Raising a lower bound with cutting planes, one fixed square at a time: one C–F σ bond and one lone pair of fluoroacetylene with its C2–F bond stretched to 3.15 Å

Fluoroacetylene (C₂HF, SMILES C#CF, with its heavy atoms numbered from the left), with its C2–F bond stretched from 1.28 to 3.15 Å. We keep 4 electrons in 3 atom-centred combinations of RHF/cc-pVDZ orbitals, and freeze the other 18. They are 1 = sp(C2→F), 2 = p(F→C2), 3 = px(F).

Let a_p and b_p remove an up and a down electron from orbital p, and E_pq = a_p†a_q + b_p†b_q. Then H = Σ h_pq E_pq + ½ Σ (pq|rs) (E_pq E_rs − δ_qr E_ps) is defined by these rounded integrals, with h_pq = h_qp and (pq|rs) = (qp|rs) = (rs|pq). Any others are set to zero. That can drop small repulsion integrals, apart from their mean field, which we add to h. With that and the rounding, this H is only a model of the active space. Energies are in millihartree.
h11 = −1135, h22 = −2528, h33 = −2614, h12 = −5
(11|11) = 673, (11|22) = 215, (11|33) = 198, (22|22) = 841, (22|33) = 789, (33|33) = 914
(12|12) = 3, (23|23) = 43
(11|12) = −17, (22|12) = −15, (33|12) = −15

E₀ is the lowest energy of this finite-basis H for N↑ = 2 up and N↓ = 2 down electrons. Write u_p = a_p†a_p and d_p = b_p†b_p for the occupations. ⟨H⟩ is linear in the moments, the expectation values of normal-ordered products, which make up the reduced density matrices (RDMs). As H is real, we can take the state to be real, so that a product and its adjoint have the same moment. We also average every state over exchanging up and down, so that ⟨d1⟩ = ⟨u1⟩ and so on. Minimizing ⟨H⟩ over all values of the moments that meet a chosen set of necessary conditions is a semidefinite program, and gives a lower bound (the variational 2-RDM method, or bootstrap).

The N-representability conditions that we impose are:
- Sum rules: ⟨(N↑ − 2)X⟩ = ⟨(N↓ − 2)X⟩ = 0, where X is 1, a_p†a_q or b_p†b_q.
- Box bounds: a product of occupations has a moment between 0 and 1, and any other moment is within ±0.5.
- ⟨A†A⟩ ≥ 0 for each single operator A that is a product of one or two creators or annihilators.
- The square O†O has ⟨O†O⟩ ≥ 0 for every real combination O of the operators in a chosen basis, so that their moment matrix ⟨A†B⟩ is positive semidefinite. It has a block for each way of changing N↑ and N↓, up to exchanging them: a†a (with b†b and 1), a†b, aa, ba, a†a†, a†b†, a and a†. Complete blocks give the P (pair), Q (hole pair) and G (particle–hole) conditions. With only two holes, Q alone would already be exact.

This H is small enough to diagonalize, so we do that first. To make a trial state, we take the main kets of the exact lowest state, and optimize and round their amplitudes. This trial state, which we don't normalize, gives an upper bound. In its kets, pq creates the singlet pair a_p†b_q† + a_q†b_p†, and pp creates a_p†b_p†.
ψ = 50|12 33⟩ + 13|22 33⟩ + 7|11 33⟩
Its energy is U ≈ −5848.152, and its correlation energy, counted from the determinant of its most occupied natural orbitals, is 180. The orbitals hold 0.98, 1.02 and 2.00 electrons. By the gap we mean U minus the lower bound, and by a gain or loss a rise or fall of the lower bound. We also solve with complete blocks beforehand, and use that bound and E₀ to judge our progress and decide when to stop.

We start with an empty basis. The bound is then −6027.0.

Instead of enlarging the basis, we now add cutting planes: single conditions ⟨O†O⟩ ≥ 0, in which O has up to 4 terms with fixed coefficients. The problem is then a linear program. The most violated cut on a few operators is the lowest eigenvector of their moment matrix at the minimizer. We also try 1 − θ times that matrix plus θ times the trial state's, which favours an O that nearly annihilates ψ. The eigenvectors are scaled and rounded to integers.

If the square averages to −v at the minimizer and to s in ψ, then moving the minimizer a fraction v/(v + s) of the way to ψ satisfies the cut. So its gain has the ceiling gap × v/(v + s). At each step we search all the operators, in the basis or not, for small sets that give a violated cut, and shortlist up to ten by cheap estimates that use ψ. We make their cuts for θ = 0, 0.5, 0.8 and 0.95, and discard any that the minimizer satisfies. We try the rest by solving again, and keep the best. Those that we show or work through are picked afterwards: the winner, and a random sample that favours cuts from the same set. Choices are made before rounding, and ties or very near ties are broken arbitrarily. Gains, losses and computed bounds follow from the rounded gaps, so a very small gain or loss shows as zero. Moments, matrix entries, weights and other diagnostics are each rounded from unrounded values, so they can disagree in the last digits, or show as zero when small. Numbers are computed in floating point unless they are called proved. Proved bounds are rounded outwards, and the windows between them come from the printed numbers, as do percentages. By the minimizer we mean the optimal moments, taken near their analytic centre if they aren't unique.

The dual solution is a certificate: it writes ⟨H⟩ as the bound plus nonnegative terms, such as weighted squares. A term's slack is its value in ψ, so the slacks add up to the gap and show where the bound, or ψ, falls short. In a tight certificate, an operator's square can therefore have a large weight only if the operator nearly annihilates ψ. A certificate's split into squares isn't unique, so squares that we quote in different places can come from different splits.

Step 1. The gap is 178.8. We try 9 cuts, and show 3.
Terms with most slack, taking at most one from each block: 86(0.5 + ⟨a2†b3†b2a3⟩) has 43; 86(0.5 + ⟨a2†b2†b3a3⟩) has 43.
The minimizer has ⟨a2†b3†b2a3⟩ = −0.5 (0.00 in ψ; coefficient 86 in ⟨H⟩, counting every term with this moment). For A = a3†a2 and B = b3†b2,
⟨A†A⟩ = ⟨u2⟩ − ⟨u2u3⟩ = 0
⟨A†B⟩ = ⟨a2†b3†b2a3⟩ = −0.5, ⟨B†B⟩ = ⟨u2⟩ − ⟨u2u3⟩ = 0
In ψ, these entries are 0; 0, 0.
θ | O | ⟨O†O⟩ | in ψ | ceiling | gain
0 | A + B | −1.0 | 0 | 179 | 27.0
0 | a2†b2† + a3†b3† | −1.0 | 0.01 | 177 | 43.0
0.95 | a2†b3† + a3†b2† | −1.0 | 0 | 179 | 43.0
We keep the square of a2†b2† + a3†b3†. Since a3†b3† puts an electron into the nearly full px(F), it nearly annihilates ψ, and its square averages to about 0 there.

Step 2. The gap is 135.8. We try 10 cuts, and show 5.
The minimizer has ⟨a2†b3†b2a3⟩ = −0.5 (0.00 in ψ; coefficient 86 in ⟨H⟩). For A = a3†a2 and B = b3†b2,
⟨A†A⟩ = ⟨u2⟩ − ⟨u2u3⟩ = 0
⟨A†B⟩ = ⟨a2†b3†b2a3⟩ = −0.5, ⟨B†B⟩ = ⟨u2⟩ − ⟨u2u3⟩ = 0
In ψ, these entries are 0; 0, 0.
θ | O | ⟨O†O⟩ | in ψ | ceiling | gain
0 | A + B | −1.0 | 0 | 136 | 27.0
0.5 | 2 u1 − 2 a1†a2 − 2 b2†b1 − b1†b2 | −9.5 | 6.2 | 82 | 6.6
0.8 | 3 a1†b2 − 3 a2†b1 − a1†b1 + a2†b2 | −15 | 0.3 | 133 | 5.0
0 | 2 a3†b3 − a2†b2 | −1.5 | 0.48 | 103 | 27.0
0 | a2†b3† + a3†b2† | −1.0 | 0 | 136 | 43.0
We keep the square of a2†b3† + a3†b2†. Since a3†b2† puts an electron into the nearly full px(F), it nearly annihilates ψ, and its square averages to about 0 there.

Step 3. The gap is 92.8. We try 12 cuts, and show 4.
Terms with most slack: 100(0.5 − ⟨a1†a2⟩) has 31; 100(0.5 − ⟨u3a1†a2⟩) has 31.
The minimizer has ⟨a1†b1†b2a2⟩ = −0.5 (0.02 in ψ; coefficient 6 in ⟨H⟩) and ⟨d1a1†a2⟩ = 0.5 (0.07 in ψ; coefficient −68 in ⟨H⟩). For A = b1a1, B = b2a2 and C = b2a1,
⟨A†A⟩ = ⟨u1d1⟩ = 0
⟨A†B⟩ = ⟨a1†b1†b2a2⟩ = −0.5, ⟨B†B⟩ = ⟨u2d2⟩ = 0
⟨A†C⟩ = ⟨d1a1†a2⟩ = 0.5, ⟨B†C⟩ = ⟨d2a1†a2⟩ = 0.25, ⟨C†C⟩ = ⟨u1d2⟩ = 0.5
In ψ, these entries are 0.01; 0.017, 0.03; 0.07, 0.12, 0.48.
θ | O | ⟨O†O⟩ | in ψ | ceiling | gain
0 | 2A + 2B − C | −6.5 | 0.02 | 93 | 4.1
0 | u1 − a1†a2 − b1†b2 − b2†b1 | −3.0 | 2.3 | 53 | 7.0
0.95 | 4 a1†b2 − 4 a2†b1 − a1†b1 + a2†b2 | −24 | 0.1 | 92 | 4.5
0.95 | 3 a1†b2 − 3 a2†b1 + a2†b2 | −11 | <0.1 | 93 | 3.8
We keep the square of u1 − a1†a2 − b1†b2 − b2†b1.

Step 4. The gap is 85.8. We try 19 cuts, and show 7.
The minimizer has ⟨d2a1†a2⟩ = 0.5 (0.12 in ψ; coefficient −60 in ⟨H⟩). For A = a1†b2 and B = a2†b2,
⟨A†A⟩ = ⟨u2⟩ − ⟨u1d2⟩ = 0
⟨A†B⟩ = −⟨d2a1†a2⟩ = −0.5, ⟨B†B⟩ = ⟨u2⟩ − ⟨u2d2⟩ = 0.5
In ψ, these entries are 0.0324; −0.125, 0.48.
θ | O | ⟨O†O⟩ | in ψ | ceiling | gain
0 | 2A + B | −1.5 | 0.11 | 80 | 1.5
0.8 | 3A + B | −2.5 | 0.02 | 85 | 1.6
0.95 | 7A + 2B | −12 | <0.1 | 86 | 1.7
0.5 | a2†a1 − u2 + b2†b1 − d2 | −2.5 | 1.8 | 50 | 1.0
0.8 | 4 b2a2 − b2a1 − b1a2 | −7.5 | 0.44 | 81 | 1.5
0.8 | 3 b2a2 − b2a1 | −2.5 | 0.02 | 85 | 1.6
0.5 | 2 b2a2 − b1a2 | −1.5 | 0.11 | 80 | 1.5
We keep the square of 7 a1†b2 + 2 a2†b2. To see why a1†b2 and a2†b2 go together, note that a1†b2|22 33⟩ = −a2†b2|12 33⟩. These kets have amplitudes 13 and 50 in ψ, so they cancel in a1†b2 + 0.26 a2†b2. Its square averages to 0 in ψ, against 0.032 for a1†b2 alone.

Step 5. The gap is 84.1. We try 20 cuts, and show 6.
The minimizer has ⟨a1†a2⟩ = 0.5 (0.19 in ψ; coefficient −20 in ⟨H⟩). For A = a2†b1 and B = a2†b2,
⟨A†A⟩ = ⟨u1⟩ − ⟨u1d2⟩ = 0
⟨A†B⟩ = ⟨a1†a2⟩ − ⟨d2a1†a2⟩ = 0.43, ⟨B†B⟩ = ⟨u2⟩ − ⟨u2d2⟩ = 0.5
In ψ, these entries are 0.009; 0.067, 0.48.
θ | O | ⟨O†O⟩ | in ψ | ceiling | gain
0 | 2A − B | −1.2 | 0.25 | 70 | 11.3
0.8 | 3A − B | −2.1 | 0.16 | 78 | 12.1
0.95 | 5A − B | −3.8 | 0.04 | 83 | 12.7
0.8 | 3 a2†b1 + a1†b1 | −2.1 | 0.16 | 78 | 10.8
0.8 | 3 a2†b2† + a1†b2† | −2.1 | 0.16 | 78 | 12.1
0 | 2 a2†b2† + a2†b1† | −1.2 | 0.25 | 70 | 11.3
We keep the square of 5 a2†b1 − a2†b2. Note that a2†b1|11 33⟩ = a2†b2|12 33⟩. These kets have amplitudes 7 and 50 in ψ, so they cancel in a2†b1 − 0.14 a2†b2. Its square averages to 0 in ψ, against 0.0094 for a2†b1 alone.

Step 6. The gap is 71.4. We try 15 cuts, and show 7.
The minimizer has ⟨d2a1†a2⟩ = 0.48 (0.12 in ψ; coefficient −60 in ⟨H⟩) and ⟨u2d2⟩ = 0.50 (0.03 in ψ). For A = a1†b2 and B = a2†b2,
⟨A†A⟩ = ⟨u2⟩ − ⟨u1d2⟩ = 0.2512
⟨A†B⟩ = −⟨d2a1†a2⟩ = −0.475, ⟨B†B⟩ = ⟨u2⟩ − ⟨u2d2⟩ = 0.25
In ψ, these entries are 0.0324; −0.1246, 0.479.
θ | O | ⟨O†O⟩ | in ψ | ceiling | gain
0 | A + B | −0.45 | 0.26 | 45 | 32.2
0.5 | 3A + 2B | −2.4 | 0.71 | 55 | 37.8
0.8 | 2A + B | −0.65 | 0.11 | 61 | 14.1
0.95 | 10A + 3B | −1.1 | 0.08 | 67 | 0.7
0.5 | a1†a3 + a2†a3 | −0.25 | 0.62 | 20.5 | 14.3
0.95 | b1†b3 + b2†b3 | −0.25 | 0.62 | 20.5 | 14.3
0 | 3 a2† + 2 a1† | −1.8 | 4.1 | 21.8 | 14.9
We keep the square of 3 a1†b2 + 2 a2†b2.

Step 7. The gap is 33.6. We try 15 cuts, and show 6.
Terms with most slack: the square of a1†b2 + 0.67 a2†b2 with weight 142 has 11; the square of a1†b1† with weight 272 has 9.
The minimizer has ⟨u2⟩ = 1 (0.51 in ψ) and ⟨d1a1†a2⟩ = −0.13 (0.07 in ψ; coefficient −68 in ⟨H⟩). For A = a1†b1† and B = a1†b2†,
⟨A†A⟩ = 1 − 2⟨u1⟩ + ⟨u1d1⟩ = 0
⟨A†B⟩ = −⟨a1†a2⟩ + ⟨d1a1†a2⟩ = −0.5, ⟨B†B⟩ = 1 − ⟨u1⟩ − ⟨u2⟩ + ⟨u1d2⟩ = 0
In ψ, these entries are 0.032; −0.125, 0.48.
θ | O | ⟨O†O⟩ | in ψ | ceiling | gain
0 | A + B | −1.0 | 0.26 | 26.7 | 2.0
0.5 | 2A + B | −2.0 | 0.11 | 32 | 2.0
0.95 | 3A + B | −3.0 | 0.02 | 33 | 2.0
0.5 | 2 a2†a1 − 2 d3 + b1†b2 + b2†b1 | −7.0 | 5.9 | 18.2 | 1.8
0.5 | a1†b2 + a2†b2 | −0.25 | 0.26 | 16.5 | 1.1
0.95 | 3 a1†b1† + a2†b1† | −3.0 | 0.02 | 33 | 2.0
We keep the square of a1†b1† + a1†b2†.

Step 8. The gap is 31.6. We try 8 cuts, and show 3.
The minimizer has ⟨u2⟩ = 1 (0.51 in ψ) and ⟨d3a1†a2⟩ = 0 (0.19 in ψ; coefficient −60 in ⟨H⟩). For A = a2†b3† and B = a1†b3†,
⟨A†A⟩ = 1 − ⟨u2⟩ − ⟨u3⟩ + ⟨u2d3⟩ = 0
⟨A†B⟩ = −⟨a1†a2⟩ + ⟨d3a1†a2⟩ = −0.37, ⟨B†B⟩ = 1 − ⟨u1⟩ − ⟨u3⟩ + ⟨u1d3⟩ = 0.5
In ψ, these entries are 0; 0, 0.
θ | O | ⟨O†O⟩ | in ψ | ceiling | gain
0 | 2A + B | −1.0 | 0 | 32 | 0.4
0.95 | 6 a2†b1 + a1†b1 | −4.0 | 0.01 | 32 | 0.5
0.5 | a1†b2 + a2†b2 | −0.25 | 0.26 | 15.5 | 0.4
We keep the square of 6 a2†b1 + a1†b1. Note that a2†b1|11 33⟩ = −a1†b1|12 33⟩. These kets have amplitudes 7 and 50 in ψ, so they cancel in a2†b1 + 0.14 a1†b1. Its square averages to 0 in ψ, against 0.0094 for a2†b1 alone.

Step 9. The gap is 31.1. We try 15 cuts, and show 6.
The minimizer has ⟨a1†a2⟩ = 0.25 (0.19 in ψ; coefficient −20 in ⟨H⟩) and ⟨u1⟩ = 0.5 (0.489 in ψ). For A = a1†b1† and B = a1†b2†,
⟨A†A⟩ = 1 − 2⟨u1⟩ + ⟨u1d1⟩ = 0
⟨A†B⟩ = −⟨a1†a2⟩ + ⟨d1a1†a2⟩ = −0.204, ⟨B†B⟩ = 1 − ⟨u1⟩ − ⟨u2⟩ + ⟨u1d2⟩ = 0.408
In ψ, these entries are 0.0324; −0.1246, 0.479.
θ | O | ⟨O†O⟩ | in ψ | ceiling | gain
0 | 2A + B | −0.41 | 0.11 | 24.5 | 12.8
0.5 | 3A + B | −0.82 | 0.023 | 30 | 18.4
0.95 | 4A + B | −1.2 | <0.01 | 31 | 22.2
0 | 4 a2†a1 + 3 b1†b2 + 3 b2†b1 − 2 d3 | −6.5 | 25 | 6.4 | 1.6
0.8 | 4 a1†b1† + 4 a2†b2† + a1†b2† + a2†b1† | −14 | 0.1 | 31 | 1.5
0 | 2 a1†b1† + a2†b1† | −0.41 | 0.11 | 24.5 | 12.8
We keep the square of 4 a1†b1† + a1†b2†. Note that a1†b1†|22 33⟩ = −a1†b2†|12 33⟩. These kets have amplitudes 13 and 50 in ψ, so they cancel in a1†b1† + 0.26 a1†b2†. Its square averages to 0 in ψ, against 0.032 for a1†b1† alone.

Step 10. The gap is 8.89. We try 12 cuts, and show 5.
The minimizer has ⟨a1†b2†b1a2⟩ = −0.41 (0.48 in ψ; coefficient 6 in ⟨H⟩) and ⟨a1†b1†b2a2⟩ = −0.41 (0.02 in ψ; coefficient 6 in ⟨H⟩). For A = a1†a2, B = a2†a1, C = b1†b2 and D = b2†b1,
⟨A†A⟩ = ⟨u2⟩ − ⟨u1u2⟩ = 0.5
⟨A†B⟩ = 0, ⟨B†B⟩ = ⟨u1⟩ − ⟨u1u2⟩ = 0.5
⟨A†C⟩ = ⟨a1†b2†b1a2⟩ = −0.406, ⟨B†C⟩ = ⟨a1†b1†b2a2⟩ = −0.406, ⟨C†C⟩ = ⟨u2⟩ − ⟨u1u2⟩ = 0.5
⟨A†D⟩ = ⟨a1†b1†b2a2⟩ = −0.406, ⟨B†D⟩ = ⟨a1†b2†b1a2⟩ = −0.406, ⟨C†D⟩ = 0, ⟨D†D⟩ = ⟨u1⟩ − ⟨u1u2⟩ = 0.5
In ψ, these entries are 0.51; 0, 0.49; 0.48, 0.02, 0.51; 0.02, 0.48, 0, 0.49.
θ | O | ⟨O†O⟩ | in ψ | ceiling | gain
0 | A + B + C + D | −1.2 | 4.0 | 2.05 | 1.43
0 | 3 b2†b1 + 2 a1†a2 + 2 a2†a1 | −1.2 | 14 | 0.70 | 0.33
0.95 | 22 a2†b1 + 3 a1†b1 | −1.0 | <0.01 | 8.9 | 1.34
0.8 | 8 b1a1 − b2a1 | −0.17 | 0.007 | 8.5 | 1.23
0.5 | a1†b1† + a2†b2† | −0.81 | 0.077 | 8.1 | 1.24
We keep the square of a1†a2 + a2†a1 + b1†b2 + b2†b1.

Step 11. The gap is 7.46. We try 16 cuts, and show 8.
Terms with most slack: the square of a1†a2 + a2†a1 + b1†b2 + b2†b1 with weight 1.5 has 6.0.
The minimizer has ⟨u1⟩ = 0.468 (0.489 in ψ). For A = a2†b1 and B = a1†b1,
⟨A†A⟩ = ⟨u1⟩ − ⟨u1d2⟩ = 0
⟨A†B⟩ = −⟨d1a1†a2⟩ = −0.039, ⟨B†B⟩ = ⟨u1⟩ − ⟨u1d1⟩ = 0.468
In ψ, these entries are 0.00939; −0.067076, 0.4791.
θ | O | ⟨O†O⟩ | in ψ | ceiling | gain
0 | 10A + B | −0.31 | 0.077 | 6.0 | 0.63
0.5 | 8A + B | −0.16 | 0.007 | 7.1 | 0.78
0.95 | 22A + 3B | −0.94 | 0.003 | 7.4 | 0.86
0.8 | 8 a2†b1 − a2†b2 | −0.28 | 0.007 | 7.3 | 0.52
0 | 10 b1a1 − b2a1 | −0.31 | 0.077 | 6.0 | 0.63
0.5 | a1†b1† + a2†b2† | −0.44 | 0.077 | 6.3 | 0.00
0 | 9 a2†b2† + a1†b2† | −0.37 | 0.032 | 6.9 | 0.66
0.5 | 8 a2†b2† + a2†b1† | −0.28 | 0.007 | 7.3 | 0.52
We keep the square of 22 a2†b1 + 3 a1†b1.

Steps 12 to 15, showing only what we keep:
step | gap | θ | O | ⟨O†O⟩ | in ψ | ceiling | gain
12 | 6.60 | 0 | 2 a1†b2 − 2 a2†b1 − a1†b1 + a2†b2 | −3.1 | 0.69 | 5.4 | 1.12
13 | 5.48 | 0 | a1†b2 + a2†b1 | −0.25 | 0.007 | 5.3 | 2.29
14 | 3.19 | 0.95 | 14 b1a1 − b2a1 − b1a2 | −1.0 | <0.01 | 3.2 | 2.18
15 | 1.007 | 0.8 | 5 a1†b2 − 5 a2†b1 − 2 a1†b1 | −3.5 | 0 | 1.01 | 0.415

With 15 cuts, the bound is −5848.744 and the gap is 0.592. We stop here to keep the program small. These are the cuts' weights in the final certificate, and what each is now worth:
step | gain when added | weight now | loss if removed now
1 | 43.0 | 43 | 42.9
2 | 43.0 | 43 | 43.0
3 | 7.0 | 0 | 0.000
4 | 1.7 | 1.2 | 0.367
5 | 12.7 | 3.4 | 0.473
6 | 37.8 | 0 | 0.000
7 | 2.0 | 0 | 0.000
8 | 0.5 | 0.29 | 0.008
9 | 22.2 | 20 | 24.28
10 | 1.43 | 0 | 0.000
11 | 0.86 | 0 | 0.000
12 | 1.12 | 0 | 0.000
13 | 2.29 | 0.12 | 0.002
14 | 2.18 | 3.0 | 2.55
15 | 0.415 | 0.12 | 0.415
Putting the cuts' terms into the basis instead (18 more operators), so that the solver can choose the coefficients, leaves a gap of 0.024.

Completing every block, which gives all of P, Q and G, would leave a gap of 0.024. Adding the T1 and T2 conditions as well, ⟨O†O + OO†⟩ ≥ 0 for every cubic O, would leave 0.024.

For a proof in whole numbers, we take the conditions that we chose, and leave out operators or split blocks wherever that loses little. We then search for whole numbers near their sum-of-squares certificate for 100⟨H⟩, by lattice reduction and simulated annealing, having found nothing good enough for 10⟨H⟩, 20⟨H⟩ or 40⟨H⟩.

Single squares, with |O|² = O†O: 128|7 a1†b2 + 2 a2†b2|² + 359|5 a2†b1 − a2†b2|² + 12|5 a1†b2 − 5 a2†b1 − 2 a1†b1|² + 303|14 b1a1 − b2a1 − b1a2|² + 23370|a3†b3†|² + 4608|a2†b3†|² + 4300|a2†b2† + a3†b3†|² + 4300|a2†b3† + a3†b2†|² + 2021|4 a1†b1† + a1†b2†|²
Sum rules: (N↑ − 2)(−252263 − 33861 u1 − 6000 a1†a2 + 75739 u2 + 73461 u3 − 24386 d1 − 6000 b1†b2 + 80606 d2 + 63986 d3)
Subtract the averages of all these from 100⟨H⟩. For example, these coefficients of 100⟨H⟩ split as follows:
⟨a1†a2⟩: −2000 = −19998 (single squares) + 18000 (sum rules) − 2 (remainder)
⟨d1a1†a2⟩: −6800 = −800 (single squares) − 6000 (sum rules)
⟨u3a1†a2⟩: −6000 = −6000 (sum rules)
⟨d2a1†a2⟩: −6000 = 6 (single squares) − 6000 (sum rules) − 6 (remainder)
⟨d3a1†a2⟩: −6000 = −6000 (sum rules)
The remainder is −584061 − 556⟨u3⟩ + 522⟨u1u2⟩ + 10⟨u1d1⟩ + 65⟨u2d2⟩ − 256⟨u3d3⟩ − 2⟨a1†a2⟩ − 6⟨d2a1†a2⟩ − 6⟨a1†b2†b1a2⟩, which by the box bounds is at least −584880.
So E₀ ≥ −584880/100. The computed bound was −5848.744, so this shorter proof gives up 0.056.

With the trial state, we have proved −5848.800 ≤ E₀ ≤ −5848.151, a window of 0.649, or 0.36% of ψ's correlation energy. Our earlier diagonalization gave E₀ ≈ −5848.176, so the lower bound is off by 0.624 and the upper by 0.025.